Proving the ground-state spin of a seven-site cluster with 12 bonds as a site energy varies

The seven sites have one orbital each, and the 12 bonds are 1–2–…–7, 1–6, 1–7, 2–4, 2–6, 2–7 and 4–6. The Hamiltonian is H = −t Σ hᵢⱼ + U Σ nᵢ↑nᵢ↓ + V Σ (nᵢ − 1)(nⱼ − 1), where hᵢⱼ = Σσ (c†ᵢσ cⱼσ + h.c.) hops along a bond. Here t = 1, U = 8 and V = 1.5 on the bonds, so energies are in units of t.

Let H(λ) be this Hamiltonian with the energy of site 4 lowered by λ. E(S) is the finite model's lowest energy with eight electrons and total spin S. Which spin is lowest at each point of 1.5 ≤ λ ≤ 4?

Lower bounds are rounded down, intervals where the spin is proved are rounded inwards, and those that contain a crossing outwards. Percentages come from the printed intervals.

Values on a grid prove nothing in between, but each E is a minimum of functions linear in λ, and so is concave. It therefore lies above the chord through any two lower bounds, between their points, and below the straight line ⟨H(λ)⟩ of any one trial state, whose slope is that state's occupation of the shifted sites, with a minus sign. The lower bounds below come from verified Cholesky factorizations (the numbers of multiplets are 490 for S = 0 and 588 for S = 1; 1.2 s in all), and the lines from the lowest state at each point, rounded upwards.

λ | E(0) ≥ | line above E(0) | E(1) ≥ | line above E(1) | other spins ≥
1.5 | 0.9818 | 3.0177 − 1.3571λ | 1.0356 | 3.1414 − 1.4037λ | 1.6443
2.2 | −0.0056 | 3.2198 − 1.466λ | 0.0063 | 3.3884 − 1.5372λ | 0.6044
2.35 | −0.2274 | 3.2752 − 1.4903λ | −0.2264 | 3.4519 − 1.5652λ | 0.3704
2.5 | −0.4527 | 3.3342 − 1.5147λ | −0.4632 | 3.5177 − 1.5923λ | 0.1327
3 | −1.2300 | 3.5506 − 1.5935λ | −1.2806 | 3.7444 − 1.6749λ | −0.6839
4 | −2.9184 | 4.1611 − 1.7698λ | −3.0212 | 4.1657 − 1.7967λ | −2.4095

The lines above E(1) from λ = 3 and 4 meet at λ ≈ 3.45895, at a height of −2.0490. The nearest rival chord, under E(0), is at −2.0049 there and clears both ends too, so S = 1 on that whole interval. Between λ = 2.2 and 2.35, the chord under E(1) minus the line 3.2198 − 1.466λ above E(0) goes from 0.0117 to −0.0011, which gives S = 0 from 2.2 up to 2.337. Between λ = 2.5 and 2.35, the chord under E(0) minus the line 3.5177 − 1.5923λ above E(1) goes from 0.01035 to −0.003195, which gives S = 1 from 2.5 down to 2.386. The points were chosen one at a time, each near the middle of a long stretch that was still open. Using every interval's chords and the lines from its two ends, they decide this much:

point added | proved | share of the range left open
1.5 and 4 | S = 0 on (1.5, 1.7); S = 1 on (3.57, 4) | 75%
3 | S = 0 on (1.5, 1.78); S = 1 on (2.75, 4) | 39%
2.5 | S = 0 on (1.5, 1.87); S = 1 on (2.44, 4) | 23%
2.2 | S = 0 on (1.5, 2.31); S = 1 on (2.4, 4) | 3.6%
2.35 | S = 0 on (1.5, 2.356); S = 1 on (2.368, 4) | 0.48%

The singlet and the triplet cross somewhere in 2.356 ≤ λ ≤ 2.368. At λ = 2.35 their lines' slopes are −1.4903 and −1.5652, so raising λ favours the triplet.